Onsager's bound for 100 line charges in a quartic trap

100 classical line charges (or point vortices) move in a plane, each of charge q = 1. A pair at distance r has the energy −qq′ ln r, and the trap gives each particle ρ⁴/4 + 4ρ²/2, where ρ is its distance from the centre. Enclose the lowest energy E₀.

Bounds are rounded outwards (lower ones down, upper ones up). Gaps come from the printed bounds.

Onsager's idea is to smear each charge over a disc of radius a. By Newton's theorem that can only lower the repulsions, and it adds the self-energy q²(1/8 − ½ ln a). The result is a charged fluid, whose energy is convex in its density, so it can't lie below the fluid's equilibrium.

Averaging over the disc takes ρ² to ρ² + (1/2)a² and ρ⁴ to ρ⁴ + 2a²ρ² + (1/3)a⁴. With a = 0.27 (the best in a scan by steps of 0.01), a disc in the well W = ρ⁴/4 + 3.9271ρ²/2 thus has the true trap energy plus 0.072014. In equilibrium Gauss's law puts the charge y = ρW′ = ρ⁴ + 3.9271ρ² within ρ, so the fluid runs from ρ = 0 to R = 2.86835, where y = 100. Its energy ∫ (−y ln ρ + W) dy is the rise of 0.1875ρ⁸ + 2.29081ρ⁶ + 5.78329ρ⁴ between them, less 5000 ln R, which is −2742.303 with the unrounded edges and coefficients. Correcting 100 trap energies, and removing 100 self-energies of 0.77967, gives E₀ ≥ −2827.48. These other radii do worse:
a | coefficient of ρ²/2 | outer edge | self-energy | lower bound
0.07 | 3.9951 | 2.864 | 1.4546 | −2871.2
0.17 | 3.9711 | 2.865 | 1.011 | −2835.3
0.37 | 3.8631 | 2.873 | 0.6221 | −2834.1
0.47 | 3.7791 | 2.879 | 0.5025 | −2851.4
0.67 | 3.5511 | 2.895 | 0.3252 | −2912.4
In every row, the inner edge is 0.

The best of 300 numerical descents gives −2827.48 ≤ E₀ ≤ −2825.52. Its particles lie at these ρ:
fluid | crystal | 2a | median distance to the nearest particle
0.00–2.87 | 3 at 0.51, 10 at 1.09–1.25, 19 at 1.70–1.84, 29 at 2.22–2.32, 39 at 2.67–2.69 | 0.54 | 0.44

Overlapping discs account for 15.4% of the gap (uncertified, from unrounded values): 123 pairs within 0.54, the closest at 0.41. The rest is the smeared crystal's energy above the fluid's. Relative to Σq² = 100, the gap is 2.0%.